Onsager's bound for 16 line charges in an anisotropic harmonic trap

16 classical line charges (or point vortices) move in a plane: 10 of kind A (charge q = 1) and 6 of kind B (charge q = 4). A pair at distance r has the energy −qq′ ln r, and the trap gives each particle q(2x² + 3y²)/2. Enclose the lowest energy E₀.

Bounds are rounded outwards (lower ones down, upper ones up). Gaps come from the printed bounds.

Onsager's idea is to smear each charge over a disc of radius a. By Newton's theorem that can only lower the repulsions, and it adds the self-energy q²(1/8 − ½ ln a). The result is a charged fluid, whose energy is convex in its density, so it can't lie below the fluid's equilibrium.

The fluid. A uniform ellipse with charge Q = 34 and semi-axes X, Y has the inner field 2Q(x/X, y/Y)/(X + Y). To cancel the trap it needs X(X + Y) = 34 and Y(X + Y) = 68/3. So (X + Y)² = 170/3, X = 4.5166 and Y = 3.0111. Its energy is Q²[3/8 − ½ ln((X + Y)/2)] = 1156[3/8 − ¼ ln(85/6)] = −332.608.

Smearing also raises a particle's trap energy by (5/8)qa². The two costs are least at a² = (2/5)q, when the disc has the fluid's density, and then total q²(3/8 − ½ ln a). The table uses the unrounded a.
kind | a | cost each | cost in all
A | 0.6325 | 0.60407 | 6.041
B | 1.2649 | 4.11999 | 24.720
Subtracting 30.761 gives E₀ ≥ −363.369.

The best of 300 numerical descents gives −363.369 ≤ E₀ ≤ −363.059. Smearing adds 10.60 to each of its second moments Σqx², which the table compares with the fluid's.
axis | fluid's edge | farthest particle | fluid's moment | crystal's | smeared crystal's
x | 4.52 | 3.46 | 173.4 | 163.1 | 173.7
y | 3.01 | 2.47 | 77.07 | 66.24 | 76.84

Overlapping discs account for 9.9% of the gap (uncertified, from unrounded values): 5 AA pairs within 1.26, the closest at 1.11 (0.4%); 17 AB pairs within 1.90, the closest at 1.67 (6.2%) and 5 BB pairs within 2.53, the closest at 2.25 (3.3%). The rest is the smeared crystal's energy above the fluid's. Relative to Σq² = 106, the gap is 0.29%. Other shapes, each at its best size, do no better:
smearing | lower bound | gap
hollow rings | −368.49 | 5.1%
Gaussian clouds | −365.42 | 2.2%
discs of one radius, 1.117 | −366.51 | 3.3%